The magnetization curve of the spin-(1, ½, ½, 1) Heisenberg chain of linked three-pointed stars

Each cell n ∈ ℤ has spins aₙ, bₙ, cₙ and dₙ of lengths 1, ½, ½ and 1 (ħ = 1), and

H = H₀ − h Sᶻ_total, with H₀ = Σₙ [aₙ·bₙ + bₙ·cₙ + bₙ·dₙ + 0.75 dₙ·aₙ₊₁].

Bound M, the ground state's Sᶻ per cell, for h ≥ 0.

Bounds on energies, M and h are rounded outwards (lower ones down, upper ones up). Widths come from the printed bounds.

Let e(h) be the ground-state energy per cell. At h = 2.7, the translates of

K = 0.25 a₁·b₁ + 0.75 a₂·b₂ + b₁·c₁ + b₁·d₁ + 0.75 d₁·a₂ − 0.25 aᶻ₁ − 2.45 aᶻ₂ − 1.75 bᶻ₁ − 0.95 bᶻ₂ − 2.7 cᶻ₁ − 2.7 dᶻ₁

add up to H. The lowest sectors of K begin at −6.290 for total Sᶻ = 3/2 (35 states), −6.588 for 5/2 (18), −6.575 for 7/2 (6) and −6.1 for 9/2 (1). So e(2.7) ≥ −6.588.

Below, L ≤ e comes in the same way from clusters of up to nine spins, with optimized weights. These are separate certificates, which are not printed, and L(2.7) = −6.5741 improves on the bound from K. A matrix-product state with ⟨H₀⟩ ≤ ε and magnetization m (both rounded safely) gives e ≤ U = ε − hm, rounded up. Reversing all spins shows that M ≥ 0 for h > 0. A ground state at h is a trial state at h′, so (h′ − h)M ≤ U(h) − L(h′), and the best h′ on each side gives the last column. A cluster certificate proves M = 3 for h > 3.337.

h | ε | m | U | L | proved M
0 | −2.8719 | 0 | −2.8719 | −2.912 | within ±0.30
0.3 | −2.7928 | 0.3945 | −2.9111 | −2.961 | 0 to 0.74
0.6 | −2.6374 | 0.7491 | −3.0868 | −3.133 | 0.41 to 1.04
0.9 | −2.4619 | 1 | −3.3619 | −3.398 | 0.76 to 1.31
1.2 | −2.0724 | 1.3626 | −3.7075 | −3.753 | 1.03 to 1.68
1.5 | −1.4997 | 1.7856 | −4.1781 | −4.209 | 1.41 to 2.00
1.8 | −1.1682 | 2 | −4.7682 | −4.7762 | 1.86 to 2.01
2.1 | −1.1682 | 2 | −5.3682 | −5.3725 | 1.973 to 2.010
2.4 | −1.1682 | 2 | −5.9682 | −5.9724 | 1.986 to 2.020
2.7 | −1.1682 | 2 | −6.5682 | −6.5741 | 1.992 to 2.046
3 | −0.6933 | 2.1593 | −7.1712 | −7.182 | 1.99 to 2.49
3.3 | 1.2083 | 2.7618 | −7.9056 | −7.917 | 2.41 to 2.99
3.6 | 2 | 3 | −8.8 | −8.8 | 3

The trial energy −1.1682 − 2h exceeds L(1.8) by at most 0.008 and L(2.7) by at most 0.0059, so 2 − 0.008/(h − 1.8) ≤ M ≤ 2 + 0.0059/(2.7 − h) in between. For 2.025 ≤ h ≤ 2.475, this keeps M within 1.964 to 2.027, where 2 is 2/3 of saturation. The trial state at h = 1.8 has, averaged over n, ⟨aᶻₙ⟩ = 0.873, ⟨bᶻₙ⟩ = −0.219, ⟨cᶻₙ⟩ = 0.474, ⟨dᶻₙ⟩ = 0.873, ⟨aₙ·bₙ⟩ = −0.687, ⟨bₙ·cₙ⟩ = −0.259, ⟨bₙ·dₙ⟩ = −0.687 and ⟨dₙ·aₙ₊₁⟩ = 0.621.

At h = 2.4, the rows 1.8 and 2.7 give (−4.7762 + 5.9682)/0.6 ≤ M ≤ (−5.9682 + 6.5741)/0.3. That interval depends on the cluster (a run of sites in the order a₁, b₁, c₁, d₁, a₂, …) as follows. The row a₁…b₂ beats the −6.588 of K on the same cluster, because K has simple weights in place of the optimal ones.

best of up to three clusters of each length, by the sum of both L | L(1.8) | L(2.7) | M(2.4) | width, as a part of saturation | time
a₁…a₂ | −4.818 | −6.655 | 1.91 to 2.29 | 13% | 0.07 s
a₁…b₂ | −4.817 | −6.583 | 1.91 to 2.05 | 4.7% | 0.2 s
c₁…a₃ | −4.788 | −6.604 | 1.96 to 2.12 | 5.3% | 0.2 s
b₁…a₃ | −4.786 | −6.581 | 1.970 to 2.043 | 2.4% | 0.4 s
first table (up to 9 spins) | −4.7762 | −6.5741 | 1.986 to 2.020 | 1.1% | 1 s

The rounded table can't prove an exactly flat plateau, but it limits how wide one can be. A state of magnetization M has ⟨H₀⟩ ≥ L + hM for every row of the first table. To be a ground state it must lie at or below every trial energy, which is possible only between the fields listed here for chosen values of M.

M | ⟨H₀⟩ ≥ | lowest h | highest h
0 | −2.912 | 0 | (−2.7928 + 2.912)/0.3945 ≤ 0.31
1 | −2.498 | (−2.498 + 2.6374)/(1 − 0.7491) ≥ 0.55 | (−2.0724 + 2.498)/(1.3626 − 1) ≤ 1.18
2 | −1.1724 | (−1.1724 + 1.4997)/(2 − 1.7856) ≥ 1.52 | (−0.6933 + 1.1724)/(2.1593 − 2) ≤ 3.01